BH⁵⁺ at a bond length of 1.5: bounding the electron's mean position along the axis from both sides by a moment bootstrap

An electron moves around two fixed nuclei on the z axis: A, of charge 5, at z = −0.75, and B, of charge 1, at z = 0.75. The boron nucleus is A, not B. The electron's distances are a from A and b from B. E is the ground-state energy. In atomic units, without the constant Coulomb energy between A and B,
  H = −∇²/2 + V, with V = −5/a − 1/b.
Take it as known from a trial state that E ≤ −13.1674. The trial state's other means are not bounds, however. The task is to bound the electron's mean position along the axis in the exact state, without a basis set.

Use the prolate spheroidal coordinates λ = 2(a + b)/3 and μ = 2(a − b)/3, and let p = λ² − μ², so that λ ≥ 1, −1 ≤ μ ≤ 1 and V = 16μ/(3p) − 8λ/p. The lowest state is unique and has no nodes, so it is a function of λ and μ. With Δ = ∇²,
  |∇λ|² = 16(λ² − 1)/(9p), |∇μ|² = 16(1 − μ²)/(9p), ∇λ·∇μ = 0, Δλ = 32λ/(9p), Δμ = −32μ/(9p).
The quantity to bound is the mean of O = 3λμ/4. In the trial state, which comes from a large variational calculation, this mean is about −0.747 (computed).

Let ψ be the lowest state, ⟨X⟩ the mean of X with weight |ψ|², and g = ∇ ln ψ. For any function f, ⟨f(H − E)⟩ = 0, which after integrating by parts reads
  ⟨f|g|²/2 + f(V − E) − Δf/4⟩ = 0.
For any vector field Y, integrating by parts gives
  ⟨Y·g + div Y/2⟩ = 0,
where div(h∇v) = ∇h·∇v + hΔv. Here Y and ∇f must stay bounded near the charges, have no jumps, and grow at most like a power, so that no boundary term is left. The bootstrap keeps a few of these identities, forgets that they come from a wave function, and allows any probability distribution of the configuration and of g that satisfies them. The bound is the most extreme mean of any allowed distribution. An identity that this distribution already satisfies can't improve it alone. One that it violates may not either, if other distributions tie with it. To prove a bound, add the identities with multipliers, so that f and Y become sums. Completing the square in g gives
  ⟨f(V − E) − Δf/4 + div Y/2 − |Y|²/(2f)⟩ ≤ 0, provided that f ≥ 0.
As f ≥ 0, this stays true with E raised to −13.1674. Call the function in these brackets U. Then if O + U ≥ C everywhere, ⟨O⟩ ≥ C, and if O − U ≤ C everywhere, ⟨O⟩ ≤ C. “Proved” means that this was verified rigorously for all configurations by Bernstein subdivision. Proved bounds are rounded outwards. Limits are for ε → 0⁺, and a vanishing probability can still add to a mean that is large there. The distributions are rounded, so they meet even the kept identities only to within about 3% of their terms.

Each round scans a list of 26 simple identities (27 for the upper bound) for single additions, taking each f with its matching Y. It also looks for groups, by adding all the identities up to some degree and, if they gain, dropping the least useful in turn. It sets aside additions that gain too little, are numerically doubtful, or would bring more than 6 new identities or 14 in all. Of the rest it keeps the one with the largest estimate of ln(old gap/new gap)/(n + 1), even if another has a better bound. Here n is the number of identities added, and the gap is to the trial state's mean of O. Any other additions shown are picked afterwards, and only if their bounds are worse and don't nearly tie. The tests on the distributions also come afterwards, and play no part in the choice.

First the lower bound. Start with (1) and (2):
  (1) f = 1: ⟨|g|²⟩/2 + 16⟨μ/p⟩/3 − 8⟨λ/p⟩ − E = 0.
  (2) Y = ∇λ: ⟨∇λ·g⟩ + 16⟨λ/p⟩/9 = 0.
No bound is found with these alone, so the search first adds (3) and (4):
  (3) Y = μ∇μ: ⟨μ∇μ·g⟩ + 8⟨1/p⟩/9 − 8⟨μ²/p⟩/3 = 0.
  (4) f = λ: ⟨λ|g|²⟩/2 − 8⟨λ/p⟩/9 − 8⟨λ²/p⟩ + 16⟨λμ/p⟩/3 − E⟨λ⟩ = 0.
With f = 0.057λ − 0.024 and Y = 0.15∇λ − 0.2μ∇μ, ⟨O⟩ ≥ −0.96 is proved.
The allowed distribution with the smallest ⟨O⟩ is about this one (computed), which no wave function has:
  probability 0.52 at λ = 1.072, μ = −0.87 (0.15 from A), with g = −4.04∇λ − 4.69∇μ
  probability 0.48 at λ = 1.44, μ = −1 (on the axis, 0.33 from A), with g = −2.58∇λ − 3.44∇μ
  probability 0.091ε at λ = 1/ε + 1, μ = −1 (far away, on the axis, on the side of A), with g = 0

Round 1. Some of the candidate identities, tested on this distribution with E = −13.1674:
  (5) f = λμ²: ⟨λμ²|g|²⟩/2 − 8⟨λ/p⟩/9 + 16⟨λμ²/p⟩/9 − 8⟨λ²μ²/p⟩ + 16⟨λμ³/p⟩/3 − E⟨λμ²⟩ = 0.
    Here the left side is 11.5 − 1.8 + 3.1 − 16.6 − 8.4 + 15.9 ≈ 3.7.
  (6) Y = λμ²∇λ: ⟨λμ²∇λ·g⟩ + 8⟨λ²μ²/p⟩/3 − 8⟨μ²/p⟩/9 = 0.
    Here the left side is −4.32 + 5.55 − 1.29 ≈ −0.06.
  (7) Y = μ∇λ: ⟨μ∇λ·g⟩ + 16⟨λμ/p⟩/9 = 0.
    Here the left side is 3.44 − 3.34 ≈ 0.10.
  (8) f = μ: ⟨μ|g|²⟩/2 + 8⟨μ/p⟩/9 − 8⟨λμ/p⟩ + 16⟨μ²/p⟩/3 − E⟨μ⟩ = 0.
    Here the left side is −10.8 − 1.4 + 15.0 + 7.7 − 12.3 ≈ −1.8.
  (9) Y = λμ∇μ: ⟨λμ∇μ·g⟩ + 8⟨λ/p⟩/9 − 8⟨λμ²/p⟩/3 = 0.
    Here the left side is 2.51 + 1.84 − 4.59 ≈ −0.24.
  (10) Y = ∇μ: ⟨∇μ·g⟩ − 16⟨μ/p⟩/9 = 0.
    Here the left side is −2.69 + 2.85 ≈ 0.16.
Adding identities to those kept so far would give (computed):
  (5) and (6): ⟨O⟩ ≥ −0.815
  (7): ⟨O⟩ ≥ −0.937
  (7) and (8): ⟨O⟩ ≥ −0.921
  (9): ⟨O⟩ ≥ −0.924
  (10): ⟨O⟩ ≥ −0.908
Keep (5) and (6). Leaving one of them out would give, for example (computed):
  (5) alone: ⟨O⟩ ≥ −0.839
  (6) alone: no gain (meaning under about 1% of what is left to gain)
With f = 0.01 + 0.0151λ + 0.06λμ² and Y = (0.21 + 0.1λμ²)∇λ − 0.33μ∇μ, ⟨O⟩ ≥ −0.818 is proved.
The allowed distribution with the smallest ⟨O⟩ is about this one (computed), which no wave function has:
  probability 0.58 at λ = 1.083, μ = −0.77 (0.23 from A), with g = −4.23∇λ − 3.92∇μ
  probability 0.42 at λ = 1.227, μ = −1 (on the axis, 0.17 from A), with g = −3.26∇λ − 3.23∇μ
  probability 0.16ε at λ = 1/ε + 1, μ = −0.54 (far away, on the side of A), with g = −0.895∇λ

Round 2. Some of the candidate identities, tested on this distribution with E = −13.1674:
  (8) as above.
    Here the left side is −10.4 − 1.4 + 14.8 + 7.6 − 11.4 ≈ −0.8.
  (7) as above.
    Here the left side is 3.44 − 3.29 ≈ 0.15.
  (11) Y = λμ²∇μ: ⟨λμ²∇μ·g⟩ + 16⟨λμ/p⟩/9 − 32⟨λμ³/p⟩/9 = 0.
    Here the left side is −1.82 − 3.29 + 5.38 ≈ 0.27.
  (10) as above.
    Here the left side is −2.84 + 2.85 ≈ 0.01.
  (12) f = λ²: ⟨λ²|g|²⟩/2 + 8⟨1/p⟩/9 − 8⟨λ²/p⟩/3 − 8⟨λ³/p⟩ + 16⟨λ²μ/p⟩/3 − E⟨λ²⟩ = 0.
    Here the left side tends to +∞.
  (13) Y = λ²∇λ: ⟨λ²∇λ·g⟩ + 32⟨λ³/p⟩/9 − 16⟨λ/p⟩/9 = 0.
    Here the left side tends to −∞.
Adding identities to those kept so far would give (computed):
  (7) and (8): ⟨O⟩ ≥ −0.796
  (11): ⟨O⟩ ≥ −0.780
  (7): ⟨O⟩ ≥ −0.800
  (10): ⟨O⟩ ≥ −0.808
  (12) and (13): ⟨O⟩ ≥ −0.796
Keep (11). With f = −0.0161 + 0.0162λ + 0.096λμ² and Y = (0.07 + 0.3λμ²)∇λ + (0.2λμ² − 0.113μ)∇μ, ⟨O⟩ ≥ −0.782 is proved.
The allowed distribution with the smallest ⟨O⟩ is about this one (computed), which no wave function has:
  probability 0.75 at λ = 1.12, μ = −0.78 (0.26 from A), with g = −4.07∇λ − 3.33∇μ
  probability 0.25 at λ = 1.165, μ = −1 (on the axis, 0.12 from A), with g = −3.66∇λ − 3.02∇μ
  probability 0.12ε at λ = 1/ε + 1, μ = −0.78 (far away, on the side of A), with g = −2.45∇λ − 1.63∇μ

Round 3. Some of the candidate identities, tested on this distribution with E = −13.1674:
  (8) as above.
    Here the left side is −9.9 − 1.4 + 14.6 + 7.5 − 11.0 ≈ −0.2.
  (7) as above.
    Here the left side is 3.29 − 3.25 ≈ 0.04.
  (14) Y = λ∇μ: ⟨λ∇μ·g⟩ − 16⟨λμ/p⟩/9 = 0.
    Here the left side is −3.01 + 3.25 ≈ 0.24.
  (15) Y = λ∇λ: ⟨λ∇λ·g⟩ + 8⟨λ²/p⟩/3 − 8⟨1/p⟩/9 = 0.
    Here the left side is −4.81 + 6.42 − 1.65 ≈ −0.04.
  (10) as above.
    Here the left side is −2.69 + 2.85 ≈ 0.16.
Adding identities to those kept so far would give (computed):
  (10): ⟨O⟩ ≥ −0.772
  (7) and (8): ⟨O⟩ ≥ −0.779
  (7), (8), (14) and (15): ⟨O⟩ ≥ −0.760
Keep (7), (8), (14) and (15). Leaving one of them out would give, for example (computed):
  (7), (8) and (14) alone: ⟨O⟩ ≥ −0.772
  (7), (8) and (15) alone: ⟨O⟩ ≥ −0.779
With f = 0.00179 + 0.2123λ − 0.173μ − 0.032λμ² and Y = (0.209 + 0.77λ − 0.6μ − 0.197λμ²)∇λ + (0.8λ − 0.688μ − 0.17λμ²)∇μ, ⟨O⟩ ≥ −0.7609 is proved.
The allowed distribution with the smallest ⟨O⟩ is about this one (computed), which no wave function has:
  probability 0.76 at λ = 1.138, μ = −0.77 (0.28 from A), with g = −3.98∇λ − 3.73∇μ
  probability 0.24 at λ = 1.133, μ = −1 (on the axis, 0.10 from A), with g = −3.85∇λ − 3.7∇μ
  probability 0.087ε at λ = 1/ε + 1, μ = −0.9 (far away, on the side of A), with g = −3.28∇λ − 3.55∇μ

Round 4. Some of the candidate identities, tested on this distribution with E = −13.1674:
  (16) f = μ³: ⟨μ³|g|²⟩/2 − 8⟨μ/p⟩/3 + 16⟨μ³/p⟩/3 − 8⟨λμ³/p⟩ + 16⟨μ⁴/p⟩/3 − E⟨μ³⟩ = 0.
    Here the left side is −7.7 + 4.5 − 7.1 + 12.2 + 6.5 − 7.7 ≈ 0.7.
  (17) Y = μ³∇λ: ⟨μ³∇λ·g⟩ + 16⟨λμ³/p⟩/9 = 0.
    Here the left side is 2.67 − 2.70 ≈ −0.03.
  (10) as above.
    Here the left side is −2.92 + 2.99 ≈ 0.07.
  (18) Y = μ²∇μ: ⟨μ²∇μ·g⟩ + 16⟨μ/p⟩/9 − 32⟨μ³/p⟩/9 = 0.
    Here the left side is −1.73 − 2.99 + 4.76 ≈ 0.04.
  (19) f = λμ: ⟨λμ|g|²⟩/2 + 16⟨λμ²/p⟩/3 − 8⟨λ²μ/p⟩ − E⟨λμ⟩ = 0.
    Here the left side is −13.0 + 9.0 + 17.3 − 13.4 ≈ −0.1.
  (20) Y = λμ∇λ: ⟨λμ∇λ·g⟩ + 8⟨λ²μ/p⟩/3 − 8⟨μ/p⟩/9 = 0.
    Here the left side is 4.30 − 5.77 + 1.49 ≈ 0.02.
Adding identities to those kept so far would give (computed):
  (16) and (17): ⟨O⟩ ≥ −0.7556
  (10): ⟨O⟩ ≥ −0.7600
  (17): ⟨O⟩ ≥ −0.7591
  (18): ⟨O⟩ ≥ −0.7601
  (19) and (20): ⟨O⟩ ≥ −0.7570
Keep (16) and (17). With f = −0.00165 + 0.1525λ − 0.15μ − 0.0026λμ² + 0.009μ³ and Y = (0.1723 + 0.54λ − 0.5μ − 0.087λμ² + 0.001μ³)∇λ + (0.6λ − 0.5441μ − 0.08λμ²)∇μ, ⟨O⟩ ≥ −0.7559 is proved.

Now the upper bound. Start with (1) and (2).
No bound is found with these alone, so the search first adds (3) and (4).
With f = 0.046 + 0.1λ and Y = 0.66∇λ − 0.6μ∇μ, ⟨O⟩ ≤ −0.27 is proved.
The allowed distribution with the largest ⟨O⟩ is about this one (computed), which no wave function has:
  probability 0.73 at λ = 1.096, μ = −0.89 (0.15 from A), with g = −4.24∇λ − 3.43∇μ
  probability 0.27 at λ = 1.5, μ = 0.8 (0.53 from B), with g = −3.37∇λ + 2.45∇μ

Round 1. Some of the candidate identities, tested on this distribution with E = −13.1674:
  (19) as above.
    Here the left side is −6.5 + 9.1 + 12.8 − 5.1 ≈ 10.3.
  (20) as above.
    Here the left side is 1.13 − 4.28 + 1.29 ≈ −1.86.
  (14) as above.
    Here the left side is −2.08 + 2.74 ≈ 0.66.
  (10) as above.
    Here the left side is −2.00 + 2.58 ≈ 0.58.
  (21) Y = λ²∇μ: ⟨λ²∇μ·g⟩ − 16⟨λ²μ/p⟩/9 = 0.
    Here the left side is −2.13 + 2.85 ≈ 0.72.
Adding identities to those kept so far would give (computed):
  (19) and (20): ⟨O⟩ ≤ −0.58
  (20): ⟨O⟩ ≤ −0.44
  (14): ⟨O⟩ ≤ −0.30
  (10): ⟨O⟩ ≤ −0.31
  (21): ⟨O⟩ ≤ −0.30
Keep (19) and (20). With f = 0.052 + 0.042λ + 0.04λμ and Y = (0.23 − 0.04λμ)∇λ − 0.2μ∇μ, ⟨O⟩ ≤ −0.573 is proved.
The allowed distribution with the largest ⟨O⟩ is about this one (computed), which no wave function has:
  probability 0.869 at λ = 1.117, μ = −0.87 (0.19 from A), with g = −4.48∇λ − 2.9∇μ
  probability 0.12 at λ = 1.225, μ = 0.64 (0.44 from B), with g = −1.47∇λ + 0.949∇μ
  probability 0.011 at λ = 1.3, μ = −1 (on the axis, 0.23 from A), with g = −5.16∇λ − 3.66∇μ
  probability 0.0035ε at λ = 1/ε + 1, μ = −1 (far away, on the axis, on the side of A), with g = −20∇λ

Round 2. Some of the candidate identities, tested on this distribution with E = −13.1674:
  (7) as above.
    Here the left side is 3.05 − 2.94 ≈ 0.11.
  (5) as above.
    Here the left side is 11.0 − 1.9 + 2.8 − 14.1 − 6.9 + 10.7 ≈ 1.6.
  (6) as above.
    Here the left side is −3.28 + 4.71 − 1.25 ≈ 0.18.
  (10) as above.
    Here the left side is −2.11 + 2.64 ≈ 0.53.
  (14) as above.
    Here the left side is −2.34 + 2.94 ≈ 0.60.
Adding identities to those kept so far would give (computed):
  (7): ⟨O⟩ ≤ −0.587
  (10): ⟨O⟩ ≤ −0.618
  (14): ⟨O⟩ ≤ −0.610
  (5) and (6): ⟨O⟩ ≤ −0.647
Keep (5) and (6). Leaving one of them out would give, for example (computed):
  (5) alone: ⟨O⟩ ≤ −0.642
  (6) alone: no gain
With f = 0.08 + 0.0232λ + 0.05λμ + 0.05λμ² and Y = (0.282 − 0.09λμ + 0.07λμ²)∇λ − 0.33μ∇μ, ⟨O⟩ ≤ −0.643 is proved.
The allowed distribution with the largest ⟨O⟩ is about this one (computed), which no wave function has:
  probability 0.781 at λ = 1.118, μ = −0.77 (0.26 from A), with g = −4.23∇λ − 2.65∇μ
  probability 0.16 at λ = 1.14, μ = −1 (on the axis, 0.11 from A), with g = −4.36∇λ − 3.1∇μ
  probability 0.059 at λ = 1.18, μ = 0.2 (0.74 from B), with g = −2.17∇λ + 0.54∇μ
  probability 0.026ε at λ = 1/ε + 1, μ = −0.76 (far away, on the side of A), with g = −7.73∇λ

Round 3. Some of the candidate identities, tested on this distribution with E = −13.1674:
  (7) as above.
    Here the left side is 2.95 − 2.88 ≈ 0.07.
  (10) as above.
    Here the left side is −2.24 + 2.56 ≈ 0.32.
  (14) as above.
    Here the left side is −2.50 + 2.88 ≈ 0.38.
  (22) Y = μ²∇λ: ⟨μ²∇λ·g⟩ + 16⟨λμ²/p⟩/9 = 0.
    Here the left side is −2.57 + 2.49 ≈ −0.08.
Adding identities to those kept so far would give (computed):
  (7): ⟨O⟩ ≤ −0.648
  (10): ⟨O⟩ ≤ −0.697
  (14): ⟨O⟩ ≤ −0.686
  (22): ⟨O⟩ ≤ −0.648
Keep (10). With f = 0.253 + 0.0115λ + 0.023λμ + 0.03λμ² and Y = (0.93 − 0.08λμ + 0.06λμ²)∇λ + (0.7 − 0.27μ)∇μ, ⟨O⟩ ≤ −0.694 is proved.

Round 4. Adding identities to those kept so far would give (computed):
  (18): no gain
  (12) and (13): ⟨O⟩ ≤ −0.719
  (7): ⟨O⟩ ≤ −0.700
  (15): ⟨O⟩ ≤ −0.703
  (14): ⟨O⟩ ≤ −0.700
Keep (12) and (13). Leaving one of them out would give, for example (computed):
  (12) alone: ⟨O⟩ ≤ −0.717
With f = 0.2769 − 0.0147λ + 0.023λ² + 0.069λμ + 0.035λμ² and Y = (0.9403 + 0.08λ² + 0.15λμ + 0.11λμ²)∇λ + (0.8 − 0.102μ)∇μ, ⟨O⟩ ≤ −0.717 is proved.

Together, −0.7559 ≤ ⟨O⟩ ≤ −0.717.